Building a superpotential for a sum of two powers in two dimensions, one function at a time

In the continuum in two dimensions, H = −∇² + V(r) (ħ = 1, mass ½), with V(r) = r^(3/2) + 15r. Bound the lowest level E with m = 0 and with |m| = 2 by factorizing H. Errors are relative to the kinetic energy.

Bounds are rounded outwards (lower ones down, upper ones up). Errors come from the printed numbers, unless stated otherwise.

For m = 0 and any φ(r), let A = d/dr − 1/(2r) + φ. On reduced radial functions H = A†A + L, where L = V + φ′ + φ/r − φ², so E ≥ inf L (Barta), as A†A ≥ 0. If the solution of Au = 0 has a finite norm and energy, it gives the upper bound ⟨L⟩. Maximizing inf L is a convex problem. Of 33 candidate terms, each step adds the one that does best and can be rounded and proved in interval arithmetic, with near ties going to the shorter formula. A few of the others, picked by rank, are compared with it, using unrounded and uncertified optima. The tables give each step's bounds, L at a few radii, and the time to round and prove the lower bound. Errors are measured from the middle of the node count's interval.

1. Alone, r e^(−0.5r) leaves an error of 13%. Using r/√(0.25 + r²) instead would make it 2.0 times as large, and using √r instead would make it 2.5 times as large. With φ = 5.23r e^(−0.5r), L = 15r + r^(3/2) + 10.46e^(−0.5r) − 2.615r e^(−0.5r) − 27.3529r²e^(−r) ≥ 10.45, tightest at r ≈ 0 and 0.80.
2. Adding r e^(−10r) removes 75% of the error. That gain would be 113% as large with r^(3/4) (which couldn't be rounded and proved), 95% with √(0.1 + r) and under 1% with 1/r. With φ = 5r e^(−0.5r) + 0.8r e^(−10r), L = 15r + r^(3/2) + 10e^(−0.5r) − 2.5r e^(−0.5r) − 25r²e^(−r) + 1.6e^(−10r) − 8r e^(−10r) − 8r²e^(−10.5r) − 0.64r²e^(−20r) ≥ 10.8, tightest at r ≈ 0.15 and 0.65.
3. Adding r e^(−100r²) removes 14% of the error. That gain would be 281% as large with r^(3/4) (which couldn't be rounded and proved), under 1% with √(2 + r) and under 1% with a constant. With φ = 4.98r e^(−0.5r) + 0.9r e^(−10r) − 0.2r e^(−100r²), φ′ = 2.49(2 − r)e^(−0.5r) + (0.9 − 9r)e^(−10r) + (40r² − 0.2)e^(−100r²) and L ≥ 10.817, tightest at r ≈ 0.20 and 0.63.
4. Adding r^(3/4) removes 42% of the error. That gain would be 19% as large with r/√(4 + r²). The term r e^(−10r) drops out. With φ = 3.5r e^(−0.5r) − 0.15r e^(−100r²) + 0.995r^(3/4), L = 1.74125/r^(1/4) + 15r + 0.009975r^(3/2) + 7e^(−0.5r) − 1.75r e^(−0.5r) − 6.965r^(7/4) e^(−0.5r) − 12.25r²e^(−r) − 0.3e^(−100r²) + 0.2985r^(7/4) e^(−100r²) + 30r²e^(−100r²) − 0.0225r²e^(−200r²) + 1.05r²e^(−r(0.5 + 100r)) ≥ 10.859, tightest at r ≈ 0.083, 0.20 and 0.62.

A validated node count gives 10.91733 < E < 10.91734, with a kinetic energy near 3.70.
step | lower | error | upper | error | L(0.03) | L(0.2) | L(0.42) | L(0.72) | L(1) | time
1 | 10.45 | 13% | u ∉ L² | – | 10.66 | 11.19 | 10.99 | 10.49 | 10.70 | 10 ms
2 | 10.8 | 3.2% | u ∉ L² | – | 11.21 | 10.83 | 10.89 | 10.82 | 11.35 | 30 ms
3 | 10.817 | 2.7% | u ∉ L² | – | 10.968 | 10.818 | 10.875 | 10.845 | 11.407 | 60 ms
4 | 10.859 | 1.6% | 10.9202 | 0.077% | 11.204 | 10.861 | 10.887 | 10.875 | 11.205 | 60 ms

Refitting without one term multiplies the final unrounded error by 110 (r e^(−0.5r)), 1.2 (r e^(−100r²)) and 3.7 (r^(3/4)). At step 2 the dual optimum (uncertified), the lowest-energy distribution that these terms can't rule out, puts probabilities 0.39 and 0.61 at r ≈ 0.16 and 0.65. Its ⟨r⟩ ≈ 0.459 and ⟨V⟩ ≈ 7.23 compare with the true 0.458 and 7.22.

For |m| = 2, L = V + φ′ + 5φ/r − φ².

1. Alone, r/√(1 + r²) leaves an error of 8.9%. Using √r instead would make it about the same, and using √(0.2 + r) instead would make it 1.4 times as large. With φ = 4r/√(1 + r²), L = 15r + r^(3/2) + 24/√(1 + r²) − 16r²/(1 + r²) − 4r²/(1 + r²)^(3/2) ≥ 23.54, tightest at r ≈ 1.0. Here u = r^(5/2) exp(−4√(1 + r²)).
2. Adding r^(3/4) removes 35% of the error. That gain would be 64% as large with r e^(−0.2r). With φ = 2.5r/√(1 + r²) + r^(3/4), L = 5.75/r^(1/4) + 15r + 15/√(1 + r²) − 5r^(7/4)/√(1 + r²) − 6.25r²/(1 + r²) − 2.5r²/(1 + r²)^(3/2) ≥ 23.8, tightest at r ≈ 0.97. Here u = r^(5/2) exp(−4r^(7/4)/7 − 2.5√(1 + r²)).
3. Adding r e^(−0.2r) removes 93% of the error. That gain would be 99% as large with r/√(25 + r²). With φ = 0.46r/√(1 + r²) + r^(3/4) + 1.849r e^(−0.2r), L = 5.75/r^(1/4) + 15r + 11.094e^(−0.2r) − 0.3698r e^(−0.2r) − 3.698r^(7/4) e^(−0.2r) + 2.76/√(1 + r²) − 0.92r^(7/4)/√(1 + r²) − 3.418801r²e^(−0.4r) − 1.70108r²e^(−0.2r)/√(1 + r²) − 0.2116r²/(1 + r²) − 0.46r²/(1 + r²)^(3/2) ≥ 24.247, tightest at r ≈ 0.36 and 1.2.

A validated node count gives 24.278587 < E < 24.278588, with a kinetic energy near 8.27.
step | lower | error | upper | error | L(0.3) | L(0.68) | L(0.98) | L(1.3) | L(2) | time
1 | 23.54 | 8.9% | 24.371 | 1.1% | 26.01 | 24.50 | 23.57 | 24.03 | 29.33 | 20 ms
2 | 23.8 | 5.8% | 24.327 | 0.59% | 25.34 | 24.20 | 23.81 | 24.32 | 28.13 | 30 ms
3 | 24.247 | 0.38% | 24.27886 | 0.0033% | 24.261 | 24.288 | 24.261 | 24.255 | 24.770 | 60 ms

These factorizations alone put the excitation energy between 13.326 and 13.420.